The Hartree–Fock weight in the heptatrienyl radical, from energy moments

The heptatrienyl radical, C₇H₉, is the planar all-trans zigzag CH₂–CH–CH–CH–CH–CH–CH₂, numbered 1 to 7 in that order. Its chain bonds lie in the yz plane at ±30° to +y, with the even atoms towards +z, and all its angles are 120°. Its bonds, and their symmetric copies, are C1–C2 = 1.36, C2–C3 = 1.43, C3–C4 = 1.40 and C–H = 1.09 Å. Ĥ is the Coulomb Hamiltonian of 7 π electrons (44 more are frozen) in 7 orbitals: π₁² π₂² π₃² π₄¹ of Hartree–Fock (ROHF) in cc-pVDZ, and the 3 virtual π combinations closest to the STO-3G space. Its rounded integrals define a finite-basis problem, not the continuum one. Energies are in mEh, with totals counted from E(ROHF) = −270.245 Eh. The spin-averaged Fock levels are π₁ −466 (25% on C4), π₂ −407 (25% each on C2 and C6), π₃ −324 (25% on C4), π₄ −96 (37% each on C3 and C5), π₅ 225 (26% on C4), π₆ 339 (25% each on C2 and C6) and π₇ 415 (24% on C4). Percentages are uncertified weights of orbitals on atoms and, below, of vectors in excitations i → a of the ROHF determinant (only the largest are listed).

ψ is the lowest of 392 ²A₂ states (in C₂v), with energy E₀. Bound w = |⟨Φ|ψ⟩|², for the ROHF determinant Φ, from its Lanczos coefficients a_k (diagonal) and b_k, which encode its energy moments, and a sharp floor under the second level. Bounds are rounded outwards. Widths are taken from the printed bounds; other table entries, intermediate steps and diagnostics use unrounded values.

As exceptions, (V/D)², the share of the variance and the share of the slack come from the printed numbers.

The second ²A₂ level (41% π₂ → π₄), rounded down, is β = 79. A verified Cholesky factorization of Ĥ − β plus a rank-one term proves that only ψ lies below it (this step needs the whole matrix, and is not timed below). So w is Φ's whole weight below 79. These are the heaviest excitations in ψ, each with the norm V and mean energy D of its part of ĤΦ, and the first-order weight (V/D)² (all uncertified):
excitation | coupling V | energy D | (V/D)² | weight in ψ
π₃ → π₅ | 56 | 392 | 0.020 | 0.037
π₁ → π₇ | 65 | 698 | 0.0087 | 0.014
π₂ π₃ → π₅ π₆ | 80 | 1075 | 0.0055 | 0.013
π₂ → π₆ | 45 | 560 | 0.0065 | 0.013
π₃² → π₅² | 58 | 719 | 0.0065 | 0.011

Their V² make up 34% of the variance, b₁² = 237.58². With a₁ = 0, Cantelli's inequality gives w ≥ 79²/(79² + 237.58²) ≈ 0.099. Next, a₂ = 692.60, so the Ritz values are 346.3 ∓ √(346.3² + 237.58²) = −73.66 and 766.26. As E₀ is below the first, averaging (Ĥ − 766.26)² in Φ gives w ≤ (237.58² + 766.26²)/839.92² ≈ 0.913 (Gauss). For the other side, the pivots of the Lanczos matrix minus β start from d₁ = −79, with d₂ = 692.60 − 79 + 237.58²/79 = 1328.1. Closing the chain with a* = β + b₂²/d₂ = 79 + 365.62²/1328.1 = 179.7 makes β an eigenvalue, with the levels −137.9, 79 and 931.1 (Gauss–Radau) and the lowest eigenvector (1, −0.5803, 0.6682). No spectrum with these moments has less weight below β (Chebyshev–Markov–Stieltjes), so w ≥ 1/(1 + 0.5803² + 0.6682²) ≈ 0.560.

Repeating this for 10 steps (4 ms to find a_k and b_k), the lowest levels also enclose E₀ (Lehmann, Ritz). The last column uses the uncertified w = 0.8508:
k | a_k | b_k | d_k | a* | E₀ ≥ | E₀ ≤ | w ≥ | w ≤ | width/(1 − w)
1 | 0 | 238 | −79 | −635 | −714.5 | 0 | 0.099 | 1 | 6.0
2 | 693 | 366 | 1328 | 180 | −137.9 | −73.6 | 0.560 | 0.913 | 2.4
3 | 1102 | 531 | 922 | 385 | −98.4 | −84.8 | 0.766 | 0.878 | 0.75
4 | 1284 | 636 | 900 | 528 | −91.4 | −87.5 | 0.824 | 0.864 | 0.27
5 | 1373 | 614 | 845 | 525 | −89.7 | −88.4 | 0.843 | 0.858 | 0.10
6 | 1358 | 754 | 832 | 762 | −89.20 | −88.76 | 0.8490 | 0.8552 | 0.042
7 | 1410 | 766 | 648 | 983 | −89.10 | −88.91 | 0.8504 | 0.8535 | 0.021
8 | 1360 | 612 | 377 | 1071 | −89.075 | −89.013 | 0.8507 | 0.8519 | 0.0080
9 | 1350 | 587 | 279 | 1314 | −89.073 | −89.057 | 0.85074 | 0.85107 | 0.0022
10 | 1782 | 747 | 468 | 1270 | −89.0715 | −89.0677 | 0.850763 | 0.850850 | 0.00058

At k = 3, 76% of the slack is in the lower bound, whose spectrum puts 0.14 at 79. The true second level has 0.013, and the heaviest excited levels have 0.013 at 79 (41% π₂ → π₄), 0.047 at 339 (47% π₃ → π₅) and 0.012 at 607 (11% π₃² → π₅²), uncertified. Lowering β to −5 or −55 would leave w ≥ 0.573 or 0.175. Knowing E₀ = −89.07 would give Eckart's w ≥ 79/168.07 ≈ 0.470, and Gordon's w ≤ 1/(1 + (89.07/237.58)²) ≈ 0.877, and then [0.799, 0.860] at k = 2, [0.839, 0.855] at k = 3 and [0.8480, 0.8526] at k = 4.

Varying C2–C3, with new orbitals each time:
C2–C3 | b₁ | a₂ | b₂ | β | w ≥ (Cantelli) | w at k = 2 | w later | heaviest excitation
1.30 Å | 236 | 718 | 410 | 90 | 0.126 | [0.556, 0.918] | [0.8382, 0.8417] at k = 7 | 5.6% π₃ → π₅
1.43 Å | 238 | 693 | 366 | 79 | 0.099 | [0.560, 0.913] | [0.8504, 0.8535] at k = 7 | 3.7% π₃ → π₅
1.60 Å | 240 | 673 | 334 | 81 | 0.101 | [0.592, 0.907] | [0.8615, 0.8646] at k = 6 | 1.9% π₃ → π₅
1.70 Å | 242 | 664 | 324 | 86 | 0.112 | [0.611, 0.905] | [0.8648, 0.8667] at k = 6 | 2.0% π₁ → π₇

So w rises at each step from 1.30 Å to 1.70 Å.